The Hartree–Fock weight in NH₂CHCHCHCHNH₂, from energy moments

C₄H₈N₂ is the planar all-trans zigzag NH₂–CH–CH–CH–CH–NH₂, numbered 1 to 6 in that order. Its chain bonds lie in the yz plane at ±30° to +y, with the even atoms towards +z, and all its angles are 120°. Its bonds, and their symmetric copies, are N1–C2 = 1.39, C2–C3 = 1.36, C3–C4 = 1.46, N–H = 1.01 and C–H = 1.09 Å. Ĥ is the Coulomb Hamiltonian of 8 π electrons (38 more are frozen) in 6 orbitals: π₁² π₂² π₃² π₄² of Hartree–Fock (RHF) in cc-pVDZ, and the 2 virtual π combinations closest to the STO-3G space. Its rounded integrals define a finite-basis problem, not the continuum one. Energies are in mEh, with totals counted from E(RHF) = −264.989 Eh. The Fock levels are π₁ −489 (23% each on N1 and N6), π₂ −468 (34% each on N1 and N6), π₃ −351 (26% each on C3 and C4), π₄ −220, π₅ 270 (32% each on C2 and C5) and π₆ 415 (30% each on C3 and C4). Percentages are uncertified weights of orbitals on atoms and, below, of vectors in excitations i → a of the RHF determinant (only the largest are listed).

ψ is the lowest of 57 ¹Ag states (in C₂h), with energy E₀. Bound w = |⟨Φ|ψ⟩|², for the RHF determinant Φ, from its Lanczos coefficients a_k (diagonal) and b_k, which encode its energy moments, and a sharp floor under the second level. Bounds are rounded outwards. Widths are taken from the printed bounds; other table entries, intermediate steps and diagnostics use unrounded values.

As exceptions, (V/D)², the share of the variance and the share of the slack come from the printed numbers.

The second ¹Ag level (24% π₄ → π₆), rounded down, is β = 277. A verified Cholesky factorization of Ĥ − β plus a rank-one term proves that only ψ lies below it (this step needs the whole matrix, and is not timed below). So w is Φ's whole weight below 277. These are the heaviest excitations in ψ, each with the norm V and mean energy D of its part of ĤΦ, and the first-order weight (V/D)² (all uncertified):
excitation | coupling V | energy D | (V/D)² | weight in ψ
π₄² → π₅² | 70 | 560 | 0.016 | 0.018
π₃ π₄ → π₅ π₆ | 85 | 1002 | 0.0072 | 0.016
π₁ π₄ → π₅ π₆ | 63 | 1141 | 0.0030 | 0.0081
π₄² → π₆² | 61 | 828 | 0.0054 | 0.0041
π₂ π₄ → π₅² | 35 | 882 | 0.0016 | 0.0036

Their V² make up 58% of the variance, b₁² = 190.71². With a₁ = 0, Cantelli's inequality gives w ≥ 277²/(277² + 190.71²) ≈ 0.678. Next, a₂ = 807.31, so the Ritz values are 403.655 ∓ √(403.655² + 190.71²) = −42.78 and 850.09. As E₀ is below the first, averaging (Ĥ − 850.09)² in Φ gives w ≤ (190.71² + 850.09²)/892.87² ≈ 0.953 (Gauss). For the other side, the pivots of the Lanczos matrix minus β start from d₁ = −277, with d₂ = 807.31 − 277 + 190.71²/277 = 661.6. Closing the chain with a* = β + b₂²/d₂ = 277 + 330.31²/661.6 = 441.9 makes β an eigenvalue, with the levels −56.4, 277 and 1028.6 (Gauss–Radau) and the lowest eigenvector (1, −0.2958, 0.1961). No spectrum with these moments has less weight below β (Chebyshev–Markov–Stieltjes), so w ≥ 1/(1 + 0.2958² + 0.1961²) ≈ 0.888.

Repeating this for 7 steps (0.8 ms to find a_k and b_k), the lowest levels also enclose E₀ (Lehmann, Ritz). The last column uses the uncertified w = 0.93462:
k | a_k | b_k | d_k | a* | E₀ ≥ | E₀ ≤ | w ≥ | w ≤ | width/(1 − w)
1 | 0 | 191 | −277 | 146 | −131.3 | 0 | 0.678 | 1 | 4.9
2 | 807 | 330 | 662 | 442 | −56.5 | −42.7 | 0.888 | 0.953 | 0.99
3 | 1300 | 500 | 859 | 568 | −49.1 | −47.0 | 0.926 | 0.940 | 0.21
4 | 1499 | 762 | 930 | 901 | −48.20 | −47.66 | 0.9322 | 0.9365 | 0.066
5 | 1814 | 810 | 913 | 996 | −48.01 | −47.85 | 0.9338 | 0.9353 | 0.023
6 | 2107 | 788 | 1111 | 836 | −47.948 | −47.910 | 0.93443 | 0.93485 | 0.0064
7 | 1544 | 625 | 708 | 829 | −47.9353 | −47.9263 | 0.93457 | 0.93470 | 0.0020

At k = 3, 62% of the slack is in the lower bound, whose spectrum puts 0.027 at 277. The true second level has 0.0016, and the heaviest excited levels have 0.014 at 501 (40% π₄ → π₆), 0.014 at 661 (29% π₃ π₄ → π₅ π₆) and 0.018 at 765 (23% π₄² → π₆²), uncertified. Lowering β to 115 or 17 would leave w ≥ 0.899 or 0.765. Knowing E₀ = −47.93 would give Eckart's w ≥ 277/324.93 ≈ 0.852, and Gordon's w ≤ 1/(1 + (47.93/190.71)²) ≈ 0.941, and then [0.9266, 0.9359] at k = 2, [0.9334, 0.9350] at k = 3 and [0.93432, 0.93471] at k = 4.

Varying N1–C2, with new orbitals each time:
N1–C2 | b₁ | a₂ | b₂ | β | w ≥ (Cantelli) | w at k = 2 | w later | heaviest excitation
1.20 Å | 190 | 935 | 381 | 304 | 0.719 | [0.906, 0.964] | [0.9448, 0.9489] at k = 4 | 1.6% π₃ π₄ → π₅ π₆
1.39 Å | 191 | 807 | 330 | 277 | 0.678 | [0.888, 0.953] | [0.9322, 0.9365] at k = 4 | 1.8% π₄² → π₅²
1.50 Å | 191 | 766 | 309 | 270 | 0.665 | [0.883, 0.948] | [0.9277, 0.9317] at k = 4 | 1.8% π₄² → π₅²
1.70 Å | 193 | 725 | 284 | 264 | 0.651 | [0.878, 0.942] | [0.9228, 0.9261] at k = 4 | 1.9% π₁ π₄ → π₅ π₆

So w falls at each step from 1.20 Å to 1.70 Å.